Matching powers in a factorization for a particle on the 3-sphere

(a) A particle on the unit 3-sphere has H = −∇² + V with V = (19/4) cos θ − (23/4) cos²θ + 2 cos³θ − (1/4) cos⁴θ (ħ²/2m = 1), where θ is the angle from a pole. E₀ is its lowest energy. Choose the factorization so as to cancel as much of V as possible. Does it give E₀ exactly?
(b) As in (a), with V = −7 cos²θ + 6 cos³θ − (9/4) cos⁴θ.

Bounds are rounded outwards (lower ones down, upper ones up). Gaps and percentages come from the rounded numbers as printed.

(a) The ground state has no node, so work among functions of θ alone. Here ∇²ψ = ψ″ + 2ψ′ cot θ, with weight sin²θ. With c = cos θ ∈ [−1, 1], V = −c⁴/4 + 2c³ − 23c²/4 + 19c/4.

For real W(θ), integrating ‖ψ′ + Wψ‖² by parts gives H = A†A + U, with A = d/dθ + W and U = V + div W − W², where div W = W′ + 2W cot θ. As A†A ≥ 0, E₀ ≥ inf U, and a number lies under U if the difference can be written with no negative term. Take W = (ac + b) sin θ, and cancel the coefficients in U of
  c⁴: a² − 1/4 = 0, take a = 1/2
  c³: 2ab + 2 = b + 2 = 0, so b = −2

With W = (c/2 − 2) sin θ,
  div W = 2c² − 6c − 1/2 and W² = −c⁴/4 + 2c³ − 15c²/4 − 2c + 4
  U = 3c/4 − 9/2
  U + 21/4 = 3c/4 + 3/4 = (3/4)(c + 1) ≥ 0
so E₀ ≥ −21/4 = −5.25, though not with equality, as U isn't constant.

It pays to cancel less. For W = (13c/30 − 32/15) sin θ,
  div W = 26c²/15 − 32c/5 − 13/30 and W² = −169c⁴/900 + 416c³/225 − 1309c²/300 − 416c/225 + 1024/225
  U = −14c⁴/225 + 34c³/225 + 26c²/75 + 179c/900 − 2243/450
  U + 101/20 = (c + 1)[(4/59)(c + 59/60)² + c²(644/4425 − 14c/225)] ≥ 0
so E₀ ≥ −101/20 = −5.05.

Upper bound. The mean energy of any trial state is at least E₀. Take ψ = 1 − 2c, so that ψ′ = 2 sin θ. Averaging over the normalized measure, ⟨cⁿ⁺²⟩/⟨cⁿ⟩ = (n + 1)/(n + 4) and odd moments vanish, so ⟨c²⟩ = 1/4, ⟨c⁴⟩ = 1/8 and ⟨c⁶⟩ = 5/64. Then
  norm = ⟨4c² − 4c + 1⟩ = 1 + 1 = 2
  kinetic = ⟨−4c² + 4⟩ = −1 + 4 = 3
  potential = ⟨−c⁶ + 9c⁵ − 125c⁴/4 + 44c³ − 99c²/4 + 19c/4⟩ = −5/64 − 125/32 − 99/16 = −651/64
and E₀ ≤ (3 − 651/64)/2 = −459/128 < −3.58.

A more flexible state does better. Take ψ = 1 − 4c + 4c², so that ψ′ = (4 − 8c) sin θ. With ⟨c⁸⟩ = 7/128 as well,
  norm = ⟨16c⁴ − 32c³ + 24c² − 8c + 1⟩ = 2 + 6 + 1 = 9
  kinetic = ⟨−64c⁴ + 64c³ + 48c² − 64c + 16⟩ = −8 + 12 + 16 = 20
  potential = ⟨−4c⁸ + 40c⁷ − 162c⁶ + 310c⁵ − 1225c⁴/4 + 162c³ − 175c²/4 + 19c/4⟩ = −7/32 − 405/32 − 1225/32 − 175/16 = −1987/32
and E₀ ≤ (20 − 1987/32)/9 = −449/96 < −4.67.

So −5.05 ≤ E₀ ≤ −4.67, a gap of 4.9% of the zero-point energy (7.73). Numerically (uncertified) E₀ ≈ −5.024. On the same scale the lower bounds −5.25 and −5.05 miss it by 2.9% and 0.34%, and the upper bounds −3.58 and −4.67 by 19% and 4.6%.

(b) With c = cos θ ∈ [−1, 1], V = −9c⁴/4 + 6c³ − 7c².

Take W = (ac + b) sin θ, and cancel the coefficients in U of
  c⁴: a² − 9/4 = 0, take a = 3/2
  c³: 2ab + 6 = 3b + 6 = 0, so b = −2

With W = (3c/2 − 2) sin θ,
  div W = 6c² − 6c − 3/2 and W² = −9c⁴/4 + 6c³ − 7c²/4 − 6c + 4
  U = 3c²/4 − 11/2
  U + 11/2 = 3c²/4 ≥ 0
so E₀ ≥ −11/2 = −5.5, though not with equality, as U isn't constant.

It pays to cancel less. For W = (23c/15 − 28/15) sin θ,
  div W = 92c²/15 − 28c/5 − 23/15 and W² = −529c⁴/225 + 1288c³/225 − 17c²/15 − 1288c/225 + 784/225
  U = 91c⁴/900 + 62c³/225 + 4c²/15 + 28c/225 − 1129/225
  U + 101/20 = (c + 1)[(c + 1)[(91/900)(c + 33/91)² + 229/40950] + 1/75] ≥ 0
so E₀ ≥ −101/20 = −5.05.

Upper bound. Take ψ = 1 − 2c, so that ψ′ = 2 sin θ. Averaging over the normalized measure, ⟨cⁿ⁺²⟩/⟨cⁿ⟩ = (n + 1)/(n + 4) and odd moments vanish, so ⟨c²⟩ = 1/4, ⟨c⁴⟩ = 1/8 and ⟨c⁶⟩ = 5/64. Then
  norm = ⟨4c² − 4c + 1⟩ = 1 + 1 = 2
  kinetic = ⟨−4c² + 4⟩ = −1 + 4 = 3
  potential = ⟨−9c⁶ + 33c⁵ − 217c⁴/4 + 34c³ − 7c²⟩ = −45/64 − 217/32 − 7/4 = −591/64
and E₀ ≤ (3 − 591/64)/2 = −399/128 < −3.11.

A more flexible state does better. Take ψ = 1 − 4c + 5c², so that ψ′ = (4 − 10c) sin θ. With ⟨c⁸⟩ = 7/128 as well,
  norm = ⟨25c⁴ − 40c³ + 26c² − 8c + 1⟩ = 25/8 + 13/2 + 1 = 85/8
  kinetic = ⟨−100c⁴ + 80c³ + 84c² − 80c + 16⟩ = −25/2 + 21 + 16 = 49/2
  potential = ⟨−225c⁸/4 + 240c⁷ − 947c⁶/2 + 454c⁵ − 929c⁴/4 + 62c³ − 7c²⟩ = −1575/512 − 4735/128 − 929/32 − 7/4 = −36275/512
and E₀ ≤ (49/2 − 36275/512)/(85/8) = −23731/5440 < −4.36.

So −5.05 ≤ E₀ ≤ −4.36, a gap of 6.8% of the zero-point energy (10.2). Numerically (uncertified) E₀ ≈ −5.043. On the same scale the lower bounds −5.50 and −5.05 miss it by 4.5% and 0.069%, and the upper bounds −3.11 and −4.36 by 19% and 6.7%.